A ring of 26 squares around 1/2 of a flux quantum

· A · · · · ·
· B C D E F G
· H ○ ○ ○ I J
K L M N ○ O ·
P Q R S T U ·
V W X Y · · ·
· · Z · · · ·

A flux f = 1/2 threads the hole ○, and the lettered unit squares are field-free, with Neumann walls. Bound the lowest eigenvalue λ₁ of the continuum magnetic Laplacian.

Bounds, including those on the difference between two levels, are rounded outwards (lower ones down, upper ones up). Gaps and that difference come from the printed bounds.

For an upper bound, let ψ have constant modulus, and let its phase change only across the strips from the hole to the outside: C, D, E, H, O and T of length 1; IJ of length 2; NSY of length 3; KLMN and MRXZ of length 4. They cross at right angles in M and N, and add like resistors, to Σ1/length = 22/3, so λ₁ ≤ π²/(26×22/3) ≤ 0.0518.

From below, split ψ into its means on the squares and a remainder, which costs at least π². That gives 1/λ₁ ≤ 1/a + 1/π², where a is the lowest level of the squares' graph Laplacian, with the phase π on ST. Less 0.0218, that matrix has these Gaussian pivots:

square | neighbours | diagonal | pivot
A | B | 0.9782 | 0.978
B | A C H | 2.9782 | 1.956
C | B D | 1.9782 | 1.467
D | C E | 1.9782 | 1.297
E | D F | 1.9782 | 1.207
F | E G I | 2.9782 | 2.150
G | F J | 1.9782 | 1.513
H | B L | 1.9782 | 1.105
I | F J O | 2.9782 | 2.353
J | G I | 1.9782 | 0.577
K | L P | 1.9782 | 1.978
L | H K M Q | 3.9782 | 2.532
M | L N R | 2.9782 | 2.583
N | M S | 1.9782 | 1.591
O | I U | 1.9782 | 0.997
P | K Q V | 2.9782 | 2.351
Q | L P R W | 3.9782 | 2.846
R | M Q S X | 3.9782 | 2.947
S | N R T Y | 3.9782 | 2.770
T | S U | 1.9782 | 1.617
U | O T | 1.9782 | 0.374
V | P W | 1.9782 | 1.417
W | Q V X | 2.9782 | 1.447
X | R W Y Z | 3.9782 | 2.363
Y | S X | 1.9782 | 0.611
Z | X | 0.9782 | 0.00049

All 26 are positive, so a > 0.0218 and λ₁ ≥ 0.0217. On Crouzeix–Raviart triangles of diameter h:

h | edges | Liu's bound | linear Ritz | gap/Ritz | time
1 | 175 | 0.0236 | 0.0287 | 18% | 30 ms
1/2 | 662 | 0.0249 | 0.0270 | 7.8% | 60 ms
1/4 | 2572 | 0.02550 | 0.02631 | 3.1% | 90 ms
1/8 | 10136 | 0.02573 | 0.02606 | 1.3% | 0.4 s

Given Liu's bound on a higher level, Lehmann–Goerisch with quartic elements encloses two.

f | graph bound | given | λ₁ | λ₂ | strips' bound
1/12 | 0.000883 | λ₃ ≥ 0.23 | 0.001059 to 0.001060 | 0.1103 to 0.1104 | π²/6864 ≤ 0.00144
1/6 | 0.00349 | λ₃ ≥ 0.239 | 0.004191 to 0.004192 | 0.1005 to 0.1006 | π²/1716 ≤ 0.00576
1/4 | 0.00770 | λ₃ ≥ 0.252 | 0.009222 to 0.009224 | 0.08785 to 0.08787 | 3π²/2288 ≤ 0.0130
1/3 | 0.0130 | λ₃ ≥ 0.264 | 0.01571 to 0.01572 | 0.07477 to 0.07479 | π²/429 ≤ 0.0231
5/12 | 0.0187 | λ₃ ≥ 0.272 | 0.02245 to 0.02246 | 0.06371 to 0.06372 | 25π²/6864 ≤ 0.0360
1/2 | 0.0217 | λ₃ ≥ 0.275 | 0.02589 to 0.02590 | 0.05878 to 0.05879 | 3π²/572 ≤ 0.0518

At f = 1/2 they avoid crossing by 0.0328 to 0.0329, and the lower quartic state has these probabilities, in percent and uncertified:

   ·  2.6    ·    ·    ·    ·    ·
   ·  2.8  1.6  0.5 <0.1  0.2  0.4
   ·  4.1    ○    ○    ○  0.6  0.5
 5.9  5.6  5.7  5.6    ○  1.6    ·
 6.3  6.2  6.0  5.5  4.0  2.7    ·
 6.5  6.4  6.3  5.9    ·    ·    ·
   ·    ·  6.5    ·    ·    ·    ·